Bounds from closed walks for the Hubbard model on the square lattice of coupled ladders at n = 1

Spin-½ electrons move on an infinite two-dimensional lattice with sites A and B in each cell. Each cell's bonds, with the far end's cell offset in brackets, are of three types:
  α (in ladders): A–B, with t = 1
  β (in ladders): A–A(0,1), B–B(0,1), with t = 1
  γ (between ladders): B–A(1,0), with t = 0.8
Each site has four bonds.

  H = −Σ_bonds t T_ij + Σ_sites U d_i,

with T_ij = Σ_σ (c†_iσ c_jσ + h.c.), n_i = n_i↑ + n_i↓ and d_i = n_i↑ n_i↓. Here U = 1. There is n = 1 electron per site, and e is the ground-state energy per site. What do closed walks prove about e and ⟨d⟩?

Bounds are rounded outwards (lower ones down, upper ones up). Gaps come from the printed bounds, as does the percentage after “at least”, which is rounded down.

The Langer–Mattis bound. The lattice is bipartite, so averaging over particle–hole conjugation makes every ⟨n_iσ⟩ = ½. Then b_iσ = (2n_i,−σ − 1)c_iσ has {b, b†} = 1 and ⟨{c, b†}⟩ = 0, so c and b obey Pauli's principle as two orbitals would. Since d = (c†b + b†c)/4 + n_σ/2, H is quadratic in them apart from U/4 per site, and a level ε of the hopping matrix gives the block [[ε, 0.125], [0.125, 0]] for each spin. Filling the negative levels gives
  e ≥ 0.25 − avg √(ε² + 0.0625),
where avg is the mean over that matrix's spectrum. The Fermi sea in a staggered magnetic field ±Δ has ⟨d_i⟩ = ¼ − m_i², m_i being its staggered shift of ⟨n_i↑⟩. With |U|m² ≥ 2Δm − Δ²/|U|,
  e ≤ 0.25 + Δ² − avg √(ε² + Δ²).

At wave vector k the levels solve ε² + (4 cos k₂)ε + 0.36 − 1.6 cos k₁ + 2 cos 2k₂ = 0. Let w count the walks of j steps to each site, weighted by the product of their t. Then Σw², averaged over the start, is M_2j = avg ε^2j.
  From A (and likewise B), by j:
    1: 1 on A(0,−1), B, A(0,1); 0.8 on B(−1,0). Σw² = 3.64.
    2: 3.64 on A; 2 on B(0,−1), B(0,1); 1.6 on B(−1,−1), B(−1,1); 1 on A(0,−2), A(0,2); 0.8 on A(−1,0), A(1,0). Σw² = 29.6496.
    3: 8.28 on B; 7.92 on A(0,−1), A(0,1); 6.912 on B(−1,0); 3 on B(0,−2), B(0,2); 2.4 on B(−1,−2), A(−1,−1), A(−1,1), B(−1,2), A(1,−1), A(1,1); 1 on A(0,−3), A(0,3); 0.8 on B(1,0); 0.64 on B(−2,0). Σw² ≈ 297.40.
    4: 29.6496 on A; 21.12 on B(0,−1), B(0,1); 18.048 on B(−1,−1), B(−1,1); 13.84 on A(0,−2), A(0,2); 12.224 on A(−1,0), A(1,0); 4.8 on 4 sites; 4 on B(0,−3), B(0,3); 3.2 on 4 sites; 2.56 on B(−2,−1), B(−2,1); 1 on A(0,−4), A(0,4); 0.64 on A(−2,0), A(2,0). Σw² ≈ 3285.7.
Carried on to j = 6, this gives M_2 = 3.64, M_4 = 29.6496, M_6 ≈ 297.40, M_8 ≈ 3285.7, M_10 ≈ 38403 and M_12 ≈ 465720. Numbers marked ≈ are rounded from exact fractions, which the later steps use.

In x = ε², the square root has negative even derivatives and positive odd ones. So Gauss's quadrature overestimates its mean, and Radau's, with an extra node at x = 0, underestimates it.
  One Gauss node, at M_2: e ≥ 0.25 − √(3.64 + 0.0625) ≥ −1.6742.
  One Radau node, at M_4/M_2 ≈ 8.1455 with weight M_2²/M_4 ≈ 0.44687, and Δ = 0.3: 0.25 + 0.09 − (0.55313) × 0.3 − (0.44687)√(8.1455 + 0.09) gives e ≤ −1.1083.
More nodes are zeros of the orthogonal polynomials P_(j+1) = εP_j − a_j P_(j−1), with a_j = 3.64, 410/91, 317851/93275, ≈3.8929, ≈3.5465, ≈3.6679. An equation with ≈ has rounded coefficients, and the nodes solve the exact one. Each sum is of weight × square root, and its bound is certified from unrounded values.
  Gauss, to M_6: 25625x² − 296050x + 317851 = 0 at 1.19783 and 10.35534; 0.73332 × 1.12264 + 0.26668 × 3.22767 ≈ 1.68401, so e ≥ −1.4341.
  Radau, to M_8, Δ = 0.23: x² − 15.446x + 44.113 ≈ 0 at 3.78199 and 11.66406; 0.39760 × 0.23000 + 0.42964 × 1.95829 + 0.17276 × 3.42300 ≈ 1.52417, so e ≤ −1.2212.
  Gauss, to M_10: x³ − 18.993x² + 85.087x − 43.991 ≈ 0 at 0.59307, 5.96547 and 12.43405; 0.57927 × 0.80967 + 0.29912 × 2.45519 + 0.12161 × 3.53505 ≈ 1.63331, so e ≥ −1.3834.
  Radau, to M_12, Δ = 0.19: x³ − 22.66x² + 141.74x − 205.79 ≈ 0 at 2.08017, 7.65265 and 12.92764; 0.31260 × 0.19000 + 0.37623 × 1.45474 + 0.22091 × 2.77286 + 0.09026 × 3.60052 ≈ 1.54425, so e ≤ −1.2581.
Walks of 16 steps give −1.3653 ≤ e ≤ −1.2745, and of 24 steps give −1.3526 ≤ e ≤ −1.2884, and of 32 steps give −1.3489 ≤ e ≤ −1.2940, in <0.1 s. By Radau's rule the lower formula is at most −1.3444.

Anderson's bound instead spreads one cell of H − μN over equivalent terms of an operator h on the sites A00 B00 A01 B01 B02 A11, numbered from 1, and takes its lowest level over all particle numbers. Sites are named by position, so B10 is site B of cell (1,0). The best weights, at μ = 0.5, round to
  h = −0.1 T_12 − 0.9 T_34 − 0.1 T_13 − T_24 − 0.9 T_45 − 0.8 T_46 + 0.1 d_1 + 1.9 d_4 − 0.05 n_1 − 0.95 n_4.
With 0, 1, 2, … electrons the lowest levels are about 0.00, −2.34, −4.12, −4.25, −4.339, −4.339, −4.339, −4.339, −4.339, −4.25, −4.12, −2.34, 0.00. The proved minimum gives e ≥ [−4.3387 + 0.5 × 2]/2 ≥ −1.6694.
Below, U varies, and the best bounds' gap is relative to |upper bound|.
U | Langer–Mattis | cluster | upper bound | gap
0.25 | −1.5007 | −1.8415 | −1.4741 | 1.8%
0.5 | −1.4458 | −1.7821 | −1.4135 | 2.3%
1 | −1.3489 | −1.6694 | −1.2940 | 4.2%
2 | −1.1916 | −1.4677 | −1.0684 | 12%
4 | −0.9617 | −1.1453 | −0.7376 | 30%
The cluster is better in no row. At large U the two formulas tend to −7.28/|U| and −3.64/|U|.

At U = 1, a Hartree–Fock state with no appreciable local spins and about equal densities on all sites improves the upper bound to −1.3014, so at least 13% of the gap between the two 32-step bounds lies on the upper side. Thus −1.3489 ≤ e ≤ −1.3014. The lower bound comes from walks of 32 steps, by a separate certificate that is not shown. Since e is concave in U with slope ⟨d⟩, the chord to U = 4 gives ⟨d⟩ ≥ (−0.9617 + 1.3014)/3 ≥ 0.113, and that to U = 0 gives ⟨d⟩ ≤ (−1.3014 + 1.5606)/1 ≤ 0.260, no better than the obvious ¼. The bound −1.5606 at U = 0 is from the same Gauss rule. Uncertified, the 32-step lower bound's slope is 0.179, and the best trial state has 0.250.